Replacing the long-range repulsion in a 12-dot piece of the triangular lattice by a short-range lower bound

The dots, with one orbital each, lie on a triangular grid:

     1
   2   3   4       5
 6   7       8   9  10
          11  12

The 17 nearest-neighbour bonds are 1–2–3–4, 6–7, 8–9–10, 11–12, 1–3, 2–6, 2–7, 3–7, 4–8, 5–9, 5–10, 8–11, 8–12 and 9–12. The Hamiltonian is H = −t Σ hᵢⱼ + U Σ nᵢ↑nᵢ↓ + Σ Vᵢⱼnᵢnⱼ, where hᵢⱼ = Σσ (c†ᵢσ cⱼσ + h.c.) hops along a bond. Here t = 1 and U = 12, so energies are in units of t. The last sum has each pair of dots once. At r spacings apart, Vᵢⱼ is 4/r rounded to 0.01.

E₀ is the lowest energy of this finite extended Hubbard model with three electrons. How much of the repulsion can a short-range model keep, while staying below it as an operator?

Bounds are rounded outwards (lower ones down, upper ones up), and the uniform repulsion W is rounded down. Errors come from the printed numbers.

Up to one-body terms the repulsion is ½Σᵢⱼ Vᵢⱼnᵢnⱼ, with Vᵢᵢ = U. Some of its rows are:
dot 1: 12.00, 4.00, 4.00, 2.31, 1.11, 2.00, 2.31, 1.51, 1.15, 0.92, 1.33, 1.11
dot 2: 4.00, 12.00, 4.00, 2.00, 1.00, 4.00, 4.00, 1.51, 1.11, 0.87, 1.51, 1.15
dot 3: 4.00, 4.00, 12.00, 4.00, 1.33, 2.31, 4.00, 2.31, 1.51, 1.11, 2.00, 1.51
dot 4: 2.31, 2.00, 4.00, 12.00, 2.00, 1.51, 2.31, 4.00, 2.31, 1.51, 2.31, 2.00
dot 5: 1.11, 1.00, 1.33, 2.00, 12.00, 0.87, 1.11, 2.31, 4.00, 4.00, 1.51, 2.00
dot 6: 2.00, 4.00, 2.31, 1.51, 0.87, 12.00, 4.00, 1.33, 1.00, 0.80, 1.51, 1.11

Put xᵢ = nᵢ − ρᵢ, with ρ = (0.14, 0.35, 0.17, 0.06, 0.36, 0.17, 0.18, 0.31, 0.27, 0.41, 0.27, 0.31) rounded from the density of H's numerical ground state, so that Σxᵢ = 0; all eigenvalues below are on such neutral vectors. If V − W is positive semidefinite on them, dropping ½x·(V − W)x can only lower the energy. This is Onsager's argument, and it leaves the repulsion W and a one-body potential. The simpler model's ground state, tried in the full H, also gives an upper bound. A uniform on-site W can be as large as V's least eigenvalue, 6.534, whose charge pattern is (0.08, 0.15, −0.45, 0.43, −0.13, −0.17, 0.19, −0.52, 0.40, −0.12, 0.22, −0.09). With W = 6.53, the dropped term's mean in H's numerical ground state is spread over V's eigenvectors as follows.

eigenvalue v | ⟨x²⟩ along it | ½(v − 6.53)⟨x²⟩
6.534 | 0.2160 | 0.0004
6.791 | 0.2314 | 0.030
7.187 | 0.2521 | 0.083
7.430 | 0.2769 | 0.125
7.934 | 0.3293 | 0.231
8.297 | 0.2293 | 0.203
8.659 | 0.2369 | 0.252
9.943 | 0.1555 | 0.265
11.777 | 0.1346 | 0.353
13.330 | 0.0771 | 0.262
19.659 | 0.0149 | 0.098

A small semidefinite program then chooses, for each of three ranges, a W that is positive semidefinite on neutral vectors and makes that mean nearly least, and V − W ⪰ 0 is checked exactly after rounding. The longest-ranged W is not shown. The table has each entry where some W isn't 0.

dot or pair | V | W on-site | W up to one bond
1 | 12.00 | 7.89 | 9.72
2 | 12.00 | 6.84 | 9.83
3 | 12.00 | 6.29 | 9.08
4 | 12.00 | 5.41 | 8.11
5 | 12.00 | 7.70 | 10.29
6 | 12.00 | 7.59 | 9.58
7 | 12.00 | 6.78 | 8.66
8 | 12.00 | 6.78 | 8.28
9 | 12.00 | 6.10 | 8.58
10 | 12.00 | 8.00 | 10.09
11 | 12.00 | 6.93 | 9.44
12 | 12.00 | 7.34 | 9.09
1–2 | 4.00 | 0 | 1.87
1–3 | 4.00 | 0 | 1.71
2–3 | 4.00 | 0 | 1.65
2–6 | 4.00 | 0 | 1.81
2–7 | 4.00 | 0 | 1.46
3–4 | 4.00 | 0 | 1.39
3–7 | 4.00 | 0 | 1.17
4–8 | 4.00 | 0 | 0.86
5–9 | 4.00 | 0 | 1.65
5–10 | 4.00 | 0 | 2.43
6–7 | 4.00 | 0 | 1.34
8–9 | 4.00 | 0 | 0.90
8–11 | 4.00 | 0 | 1.30
8–12 | 4.00 | 0 | 1.27
9–10 | 4.00 | 0 | 1.51
9–12 | 4.00 | 0 | 0.93
11–12 | 4.00 | 0 | 1.73

Each interacting model's energy is certified by Cholesky factorization in every spin sector, in about 0.09 s. The best determinant found gives −2.511, which is 0.170 above the last row's upper bound. Errors are measured from that bound, as shares of this correlation energy.

W | largest eigenvalue of V − W | dropped term's mean in H's state | Σ⟨nᵢ↑nᵢ↓⟩ in the simpler model | E₀ ≥ | E₀ ≤ | lower bound's error
none (Hartree) | 19.66 | 8.935 | 0.35 | −15.606 | 5.293 | 7603%
uniform on-site | 13.13 | 1.902 | 0.05 | −6.108 | −1.544 | 2016%
on-site | 12.61 | 1.319 | 0.05 | −5.476 | −1.307 | 1644%
up to one bond | 6.16 | 0.369 | 0.03 | −3.225 | −2.190 | 320%
up to two bonds | 1.22 | 0.181 | 0.01 | −2.868 | −2.676 | 110%
all of V | 0.00 | 0.000 | 0.01 | −2.682 | −2.681 | –

A lower bound loses the dropped mean plus whatever the simpler model gains by relaxing: in the row “on-site”, 1.319 + 1.476 = 2.795. Cutting V off in the fluctuations x, while keeping the one-body potential, isn't safe. Taking U alone or U and the bonds' Vᵢⱼ as W leaves least eigenvalues of −5.47 and −6.11 in V − W, and gives energies of about 0.672 and −2.447, both above E₀.